Testing a trial state with one node for a quartic single well

(a) A particle on the line has H = −d²/dx² + V with V = x⁴/2 + x²/4 + x/4 (ħ²/2m = 1). E₀ < E₁ < … are its levels. The state ψ = (1/3 + x)φ with φ = e^(−x²/2) has as many nodes as the eigenfunction of E₁, and mean energy C. Prove or refute the claim E₁ ≤ C.
(b) As in (a), with V = 4x⁴ + x²/4 + x/4, ψ = (1/5 + x)φ and φ = e^(−x²).

Bounds are rounded outwards (lower ones down, upper ones up), and C is rounded towards E₁. Gaps and percentages come from the rounded numbers as printed.

(a) The variational principle covers the trial state only if it is orthogonal to the exact lowest state. Here ψ′/φ = −x² − x/3 + 1. Averaging over the normalized φ², x is Gaussian with mean 0 and variance 1/2, so ⟨x⟩ = 0, ⟨x²⟩ = 1/2, ⟨x³⟩ = 0, ⟨x⁴⟩ = 3/4, ⟨x⁵⟩ = 0 and ⟨x⁶⟩ = 15/8. Then
  norm = ⟨x² + 2x/3 + 1/9⟩ = 1/2 + 1/9 = 11/18
  kinetic = ⟨x⁴ + 2x³/3 − 17x²/9 − 2x/3 + 1⟩ = 3/4 − 17/18 + 1 = 29/36
  potential = ⟨x⁶/2 + x⁵/3 + 11x⁴/36 + 5x³/12 + 7x²/36 + x/36⟩ = 15/16 + 11/48 + 7/72 = 91/72
so C = (29/36 + 91/72)/(11/18) = 149/44 > 3.386.

The harmonic potential V₀ = 36x²/25 + 36x/125 has levels eₙ = (6/5)(2n + 1) − 9/625. Since
  V − V₀ + 19/25 = x⁴/2 − 119x²/100 − 19x/500 + 19/25 = (1/2)(x² − 6/5)² + (1/100)(x − 19/10)² + 39/10000 ≥ 0
min–max gives E₁ ≥ 2241/625 − 19/25 = 1766/625.

A second Ritz value is always an upper bound. Take φ = e^(−3x²/4) and the orthogonal χ = xφ. Matrix elements are taken as (g, Hh) = ∫(g′h′ + Vgh). Averaging over the normalized φ², x is Gaussian with mean 0 and variance 1/3, so ⟨x⟩ = 0, ⟨x²⟩ = 1/3, ⟨x³⟩ = 0, ⟨x⁴⟩ = 1/3, ⟨x⁵⟩ = 0 and ⟨x⁶⟩ = 5/9. Then
  (φ, Hφ) = ⟨x⁴/2 + 5x²/2 + x/4⟩ = 1/6 + 5/6 = 1
  (φ, Hχ) = ⟨x⁵/2 + 5x³/2 + x²/4 − 3x/2⟩ = 1/12
  (χ, Hχ) = ⟨x⁶/2 + 5x⁴/2 + x³/4 − 3x² + 1⟩ = 5/18 + 5/6 − 1 + 1 = 10/9
  ‖χ‖² = ⟨x²⟩ = 1/3
The Ritz values solve (E − 1)(E − 10/3) = 1/48, so E₀ ≤ 13/6 − √((7/6)² + 1/48) = 13/6 − √199/12 < 0.992 and E₁ ≤ 13/6 + √((7/6)² + 1/48) = 13/6 + √199/12 < 3.343. That is less than C, so the claim is true here.

So 2.825 ≤ E₁ ≤ 3.343, a gap of 22% of the spacing E₁ − E₀ (2.35). Numerically (uncertified) E₁ ≈ 3.2905. On the same scale the lower bound misses it by 20%, and the upper by 2.2%.

(b) Here ψ′/φ = −2x² − 2x/5 + 1. Averaging over the normalized φ², x is Gaussian with mean 0 and variance 1/4, so ⟨x⟩ = 0, ⟨x²⟩ = 1/4, ⟨x³⟩ = 0, ⟨x⁴⟩ = 3/16, ⟨x⁵⟩ = 0 and ⟨x⁶⟩ = 15/64. Then
  norm = ⟨x² + 2x/5 + 1/25⟩ = 1/4 + 1/25 = 29/100
  kinetic = ⟨4x⁴ + 8x³/5 − 96x²/25 − 4x/5 + 1⟩ = 3/4 − 24/25 + 1 = 79/100
  potential = ⟨4x⁶ + 8x⁵/5 + 41x⁴/100 + 7x³/20 + 11x²/100 + x/100⟩ = 15/16 + 123/1600 + 11/400 = 1667/1600
so C = (79/100 + 1667/1600)/(29/100) = 2931/464 > 6.316.

Let ξ = P exp(−∫W dx) have one node. States that vanish at ξ's node form a subspace of codimension one, on which Barta's argument works on each side, so E₁ ≥ inf U with U = Hξ/ξ = V + W′ − W² + (2WP′ − P″)/P. W is chosen to cancel the pole, and primes mean d/dx. Take P = x + 1/40 and W = 5x/2 + 1/16. Then
  2WP′ − P″ = 5x + 1/8 = 5(x + 1/40)
  V + W′ − W² = 4x⁴ − 6x² − x/16 + 639/256
  U = 4x⁴ − 6x² − x/16 + 1919/256
  U − 41/8 = 4x⁴ − 6x² − x/16 + 607/256 = 4(x − 7/8)²(x + 7/8)² + (1/8)(x − 1/4)² + 19/1024 ≥ 0
so E₁ ≥ 41/8 = 5.125.

Take φ = e^(−3x²/2) and the orthogonal χ = xφ. Averaging over the normalized φ², x is Gaussian with mean 0 and variance 1/6, so ⟨x⟩ = 0, ⟨x²⟩ = 1/6, ⟨x³⟩ = 0, ⟨x⁴⟩ = 1/12, ⟨x⁵⟩ = 0 and ⟨x⁶⟩ = 5/72. Then
  (φ, Hφ) = ⟨4x⁴ + 37x²/4 + x/4⟩ = 1/3 + 37/24 = 15/8
  (φ, Hχ) = ⟨4x⁵ + 37x³/4 + x²/4 − 3x⟩ = 1/24
  (χ, Hχ) = ⟨4x⁶ + 37x⁴/4 + x³/4 − 6x² + 1⟩ = 5/18 + 37/48 − 1 + 1 = 151/144
  ‖χ‖² = ⟨x²⟩ = 1/6
The Ritz values solve (E − 15/8)(E − 151/24) = 1/96, so E₀ ≤ 49/12 − √((53/24)² + 1/96) = 49/12 − √2815/24 < 1.873 and E₁ ≤ 49/12 + √((53/24)² + 1/96) = 49/12 + √2815/24 < 6.295. That is less than C, so the claim is true here.

So 5.125 ≤ E₁ ≤ 6.295, a gap of 26% of the spacing E₁ − E₀ (4.44). Numerically (uncertified) E₁ ≈ 6.1723. On the same scale the lower bound misses it by 24%, and the upper by 2.8%.